Sum-rule bounds on the frontier π polarizability of theophylline

Theophylline, C₇H₈N₄O₂, has the SMILES Cn1c(=O)c2[nH]cnc2n(C)c1=O, whose order numbers its heavy atoms. Its heavy atoms are held planar, with these (x, y, z) in Å and their images under x → −x: C1 (0, 1.34, −2.68), N2 (0, 0.76, −1.33), C3 (0, 1.66, −0.23), O4 (0, 2.88, −0.36), C5 (0, 0.94, 1.01), N6 (0, 1.38, 2.32), C7 (0, 0.27, 3.10), N8 (0, −0.86, 2.40), C9 (0, −0.44, 1.10), N10 (0, −1.24, −0.02), C11 (0, −2.69, 0.11), C12 (0, −0.65, −1.28), O13 (0, −1.31, −2.31), H on C1 (0, 2.42, −2.57), H on C1 (0.89, 1.01, −3.23), H on C11 (0, −3.11, −0.90), H on C11 (−0.89, −3.02, 0.66). The other hydrogens lie on the outer bisectors, with N–H = 1.01 Å and C–H = 1.09 Å. π means odd in x. Ĥ is the Coulomb Hamiltonian of 18 π electrons (76 more are frozen) in 11 orbitals: π₁² π₂² π₃² π₄² π₅² π₆² π₇² π₈² π₉² of Hartree–Fock (RHF) in 6-31G, and the lowest 2 of the 6 virtual π combinations closest to the STO-3G space. Its rounded integrals define a finite-basis problem, not the continuum one. Energies are in Eh, with totals counted from E(RHF) = −636.998 Eh. The Fock levels are π₁ −0.698 (18% on N10), π₂ −0.637 (23% on N6), π₃ −0.627 (23% on C11), π₄ −0.552 (33% on O4), π₅ −0.550 (27% on H), π₆ −0.479 (23% on N6), π₇ −0.416 (33% on N8), π₈ −0.406 (47% on N2), π₉ −0.329 (32% on C5), π₁₀ 0.149 (25% on C3) and π₁₁ 0.227 (50% on C12). Percentages are uncertified weights of orbitals on atoms (all H together) and, below, of vectors in excitations i → a of the RHF determinant (only the largest are listed).

ψ is the lowest of 1210 ¹A′ states (in Cs). An excited state n, at ω above it, has strength s = |⟨n|Z|ψ⟩|², where Z sums the electrons' coordinates. Bound α_zz = 2Σs/ω, and likewise α_yy, in atomic units, from the sums m_k = Σsωᵏ, which are expectation values in ψ, and a sharp floor under ω. Bounds are rounded outwards. Widths are taken from the printed bounds; other table entries, intermediate steps and diagnostics use unrounded values.

Z takes ψ into 1209 excited ¹A′ states, as 25% π₉ → π₁₁, 17% π₈ → π₁₀ and 16% π₇ → π₁₀. The lowest (85% π₉ → π₁₀) has ω ≥ Δ = 0.296. Both ψ and Δ come from an untimed diagonalization, and are then verified. The sums are m₀ = 7.38224, m₁ = 2.92630, m₂ = 1.27694 and m₃ = 0.678052. Putting every ω at Δ gives Unsöld's α_zz ≤ 2m₀/Δ = 14.764/0.296 ≈ 49.9. The mean is a₁ = m₁/m₀ = 0.39640, so by convexity α_zz ≥ 14.764/0.39640 ≈ 37.2. With the variance b₁² = m₂/m₀ − a₁² ≈ 0.01584, the worst case is a 2×2 matrix with elements a₁, b₁ and a* that has one level at Δ. That needs a* = 0.296 + 0.01584/(0.39640 − 0.296) ≈ 0.4538, so α_zz ≤ 14.764/(0.39640 − 0.01584/0.4538) ≈ 40.9. From m₃ the true element is a₂ ≈ 1.073, and 14.764/(0.39640 − 0.01584/1.073) ≈ 38.68 is a lower bound again. In general the sums through m_2k fix k Lanczos steps, and α_zz = 2m₀/(a₁ − b₁²/(a₂ − b₂²/…)). As the derivatives of 1/ω alternate in sign, this is too low when cut off after a_k (Gauss), and too high when closed by the a* that puts a pole at Δ (Radau):
k | a_k | b_k | a* | α_zz ≥ | ≤ | width/middle
1 | 0.3964 | 0.1259 | 0.4538 | 37.2 | 40.9 | 9.5%
2 | 1.073 | 0.3514 | 0.4955 | 38.68 | 39.15 | 1.2%
3 | 0.9750 | 0.4954 | 0.8078 | 38.88 | 39.01 | 0.33%
4 | 1.444 | 0.5560 | 0.7816 | 38.939 | 38.965 | 0.067%
5 | 1.476 | 0.7172 | 1.037 | 38.9500 | 38.9578 | 0.020%

The 5 steps take 8 ms. At k = 2, Gauss puts the rounded strengths 7.151 at 0.374 and 0.232 at 1.096, and Radau 2.044 at 0.296, 5.209 at 0.415 and 0.129 at 1.254. The uncertified spectrum's main lines are 0.524 at 0.296 (85% π₉ → π₁₀), 5.08 at 0.369 (46% π₇ → π₁₀) and 0.609 at 0.449 (55% π₇ → π₁₁). Radau's pole at Δ gives 35% of its bound, but the real level only 9.1% of α_zz. The upper side has 42% of the unrounded slack. The oscillator strengths sum to 2m₁ = 5.85, against 18 active electrons.

Y takes ψ into 1209 excited ¹A′ states, as 41% π₉ → π₁₀, 23% π₈ → π₁₁ and 14% π₈ → π₁₀. The lowest (85% π₉ → π₁₀) has ω ≥ Δ = 0.296. Here m₀ = 6.752, so α_yy ≤ 13.50/0.296 ≈ 45.7, and then:
k | a_k | b_k | a* | α_yy ≥ | ≤ | width/middle
1 | 0.3852 | 0.1057 | 0.4212 | 35.0 | 37.7 | 7.4%
2 | 0.9057 | 0.4135 | 0.6490 | 36.21 | 36.72 | 1.4%
3 | 0.9607 | 0.3980 | 0.8042 | 36.51 | 36.62 | 0.30%

By each table's last row, the difference α_zz − α_yy lies in [2.3300, 2.4478], and its sign is settled at k = 2. At a frequency ν < 0.296, 2/ω becomes 1/(ω − ν) + 1/(ω + ν). At k = 5, the ν² coefficient of α_zz lies in [288.0, 289.4], and α_zz(ν) in:
ν | k = 1 | k = 2 | k = 5
0.089 | [39.2, 44.2] | [40.99, 41.74] | [41.380, 41.403]
0.18 | [46.9, 60.0] | [50.2, 53.1] | [51.42, 51.62]
0.27 | [69.4, 195.1] | [80.4, 126.1] | [88.2, 98.2]